Glauber dynamics of the Ising model with mixed couplings in a field on the two-leg ladder

Every site of the two-leg ladder (each site has 2 leg bonds and 1 rung bond) has a spin + or −. A configuration's weight has a factor 3/2 per leg bond with equal spins, 1/2 per rung bond with equal spins and 3 per +. At rate 1 each site is redrawn given the rest. Bound the generator's least nonzero decay rate Δ, for all large periodic systems whose length is a multiple of 6 cells.

All bounds and ranges are rounded outwards (lower limits down, upper ones up). The percentage width comes from the printed bounds.

Dobrushin's bound. A one-site difference between two coupled copies heals at rate 1. It spreads to a neighbour no faster than its influence, the total variation by which it changes that neighbour's law. So Δ ≥ 1 − Σ influence. Throughout, outside neighbours are treated as independent, even if shared or adjacent, which only adds cases. A site's law, as one neighbour (the partner) changes, with one row for each value of its odds:
other neighbours | odds +:− without the partner | P(+) if the partner is +, − | influence
leg bond:
leg +, rung + | 9:4 | 27/35, 3/5 | 6/35
leg +, rung − | 9:1 | 27/29, 6/7 | 15/203
leg −, rung + | 1:1 | 3/5, 2/5 | 1/5
leg −, rung − | 4:1 | 6/7, 8/11 | 10/77
rung bond:
leg ++ | 27:4 | 27/35, 27/29 | 162/1015
leg +− | 3:1 | 3/5, 6/7 | 9/35
leg −− | 4:3 | 2/5, 8/11 | 18/55
Here 1 − (2·1/5 + 1·18/55) gives Δ ≥ 3/11.

Pairs. Minus the generator is a sum H of projectors hₓ = 1 − (conditional average over site x), which commute unless adjacent, so H² ≥ H + Σ{h,h′} over bonds. Also {h,h′} ≥ −c(h + h′), with c the two sites' maximal correlation given the rest. The largest distinct values:
bond | their odds without each other | joint weights | c²
leg | 1:1, 1:1 | [[3,2], [2,3]] | 5²/(5·5·5·5) = 1/25
rung | 4:3, 4:3 | [[16,24], [24,9]] | 432²/(40·33·40·33) = 324/3025
So the largest c on each bond equals the largest influence, and this gains nothing on Dobrushin.

The coefficient of h may depend on the other sites, which h leaves alone. An exact check shows {h,h′} + ah + a′h′ ≥ 0 with these a, listed by the site's odds without its partner, for partner +, −:
leg bond: 9:4 → 0.22, 0.1; 9:1 → 0.15, 0.01; 1:1 → 0.26, 0.17; 4:1 → 0.17, 0.07
rung bond: 27:4 → 0.15, 0.3; 3:1 → 0.23, 0.41; 4:3 → 0.25, 0.45
Over its bonds, a site's a add up to 2·0.22 + 0.15 = 0.59 amid leg ++, rung +; 0.1 + 0.26 + 0.23 = 0.59 amid leg +−, rung +; 2·0.15 + 0.3 = 0.6 amid leg ++, rung −; 0.01 + 0.17 + 0.41 = 0.59 amid leg +−, rung −; 2·0.17 + 0.25 = 0.59 amid leg −−, rung +; 2·0.07 + 0.45 = 0.59 amid leg −−, rung −. The largest possible sum is 0.6, so Δ ≥ 0.4.

Clusters. A semidefinite program shares the products in H² among the bonds and the connected sets of k sites, so that each set's Σb{h,h′} + Σah is ≥ 0 for every boundary. Then Δ ≥ 1 − Σa, summed over the sets that contain a site.
k | shapes | boundary cases | Δ ≥ (each a constant) | Δ ≥ (each a depends on the neighbours) | unknowns in the latter | seconds
2 | 2 | 16 | 0.272 | 0.421 | 14 | 0.02
3 | 2 | 60 | 0.326 | 0.446 | 55 | 0.08
4 | 5 | 173 | 0.379 | 0.466 | 125 | 0.8
5 | 6 | 482 | 0.407 | 0.4709 | 264 | 18
Without the positive products of non-neighbours, k = 5 gives 0.461.

Upper bound. Δ ≤ ⟨H²⟩/⟨H⟩ for any test function. Take Σεₓuₓ, with u = 1, −1 on +, − and ε changing sign across rung bonds only. With dₓ = hₓuₓ, the ratio is 1 + 2Σ_bonds Re(ε*ε′)⟨dd′⟩/Σ_sites |ε|²⟨d²⟩. Each average lies between its extremes over all boundary conditions of a surrounding patch:
patch | ⟨d²⟩ | ⟨dd′⟩ leg | ⟨dd′⟩ rung | Δ ≤
6 sites (0.01 s) | 0.65 to 0.77 | −0.132 to −0.08 | 0.136 to 0.159 | 0.616
10 sites (0.01 s) | 0.692 to 0.717 | −0.116 to −0.103 | 0.142 to 0.146 | 0.515
14 sites (0.03 s) | 0.7 to 0.707 | −0.113 to −0.109 | 0.143 to 0.1435 | 0.490
20 sites (0.6 s) | 0.7028 to 0.7036 | −0.1113 to −0.1111 | 0.14318 to 0.14322 | 0.4807
Per cell, the last is 1 + (−4·0.1111 − 2·0.14318)/(2·0.7036). So 0.4709 ≤ Δ ≤ 0.4807, a width of 2.0% of the upper bound.